Frustrating spins 2 on a singly bridged pair of triangles

All 6 sites have spin s = 2. H = Σ J Sᵢ·Sⱼ over 7 bonds:
J = 4 on 4–6
J = 1 on 1–3, 2–3, 3–4, 5–6
J = x on 1–2, 4–5
As x rises from 0, bound the first point x* at which the ground state's total spin changes.

Bounds are rounded outwards (lower ones down, upper ones up), and the intercepts and slopes of the states' lines are rounded up. Percentages come from the printed bounds.

Write H = A + xB. For x ≤ 0, Lieb–Mattis applies to the sublattices {1,2,4,5} and {3,6}, of spins 4×2 = 8 and 2×2 = 4, so S = 4. Let E be the lowest energy with S = 4, and F that of the other 12 sectors. Certified diagonalization (<0.1 s) gives, at x = 0:
S | multiplets | energy ≥ | slope ⟨B⟩ ≤
0 | 65 | −35.026 | 5.542
1 | 180 | −36.215 | 5.919
2 | 260 | −37.231 | 6.473
3 | 295 | −38.229 | 7.028
4 | 285 | −39.209 | 7.580
5 | 240 | −35.459 | 7.197
6 | 180 | −30.910 | 6.739
7 | 120 | −25.513 | 6.252
The 5 sectors left out have energy ≥ −19.133.

Split B into solvable pieces:
  S₁·S₂ ≥ −2×(2 + 1) = −6
  S₄·S₅ ≥ −2×(2 + 1) = −6
So B ≥ −6 − 6 = −12. By Weyl, F ≥ −38.229 − 12x while E's state at x = 0 gives E ≤ −39.208 + 7.58x, so x* ≥ 0.979/19.58 ≥ 0.0500.

E and F are concave, so they lie above their chords and below their states' lines ⟨A⟩ + x⟨B⟩. The spin holds while one of E's lines is under F's chords, and has changed once one of F's lines is under E's chords. A coarse scan first finds the spin changed at x = 1, so start there.
x = 1: E ≥ −32.192 with line −23.349 − 8.842x, and F ≥ −35.269 (S = 2) with line −33.059 − 2.208x.
  −39.208 + 7.58x minus F's chord is −0.979 at 0 and 3.641 at 1, so x* ≥ 1×0.979/4.62 ≥ 0.21.
  −33.059 − 2.208x minus E's chord is 6.15 at 0 and −3.075 at 1, so x* ≤ 1×6.15/9.225 ≤ 0.67.
x = 0.5: E ≥ −35.491 with line −39.111 + 7.242x, and F ≥ −35.479 (S = 3) with line −37.064 + 3.173x.
  [0, 0.5] is safe: at worst, at 0.5, −35.490 < −35.479.
  −39.111 + 7.242x minus F's chord is −0.011 at 0.5 and 3.4 at 1, so x* ≥ 0.5 + 0.5×0.011/3.411 ≥ 0.5016.
  −37.064 + 3.173x minus E's chord is 0.0135 at 0.5 and −1.699 at 1, so x* ≤ 0.5 + 0.5×0.0135/1.7125 ≤ 0.5040.
x = 0.505: E ≥ −35.4542 with line −39.1084 + 7.2363x, and F ≥ −35.4623 (S = 3) with line −37.0609 + 3.1658x.
  −39.1084 + 7.2363x minus F's chord is −0.01125 at 0.5 and 0.0082315 at 0.505, so x* ≥ 0.5 + 0.005×0.01125/0.0194815 ≥ 0.5028.
  −37.0609 + 3.1658x minus E's chord is 0.013 at 0.5 and −0.007971 at 0.505, so x* ≤ 0.5 + 0.005×0.013/0.020971 ≤ 0.5031.

So 0.5028 ≤ x* ≤ 0.5031. The width is 0.060% of the lower end, and Weyl's bound reached 9.9% of that end. To first order in x, S = 3 would cross at (−38.229 + 39.209)/(7.58 − 7.028) ≈ 1.78. Classical spins start to cant near 0.500. Further diagonalization finds a ground state with S = 3 at x = 0.505; S = 2 at x = 1; S = 3 at x = 1.5 and 2; S = 4 at x = 3, 5 and 10.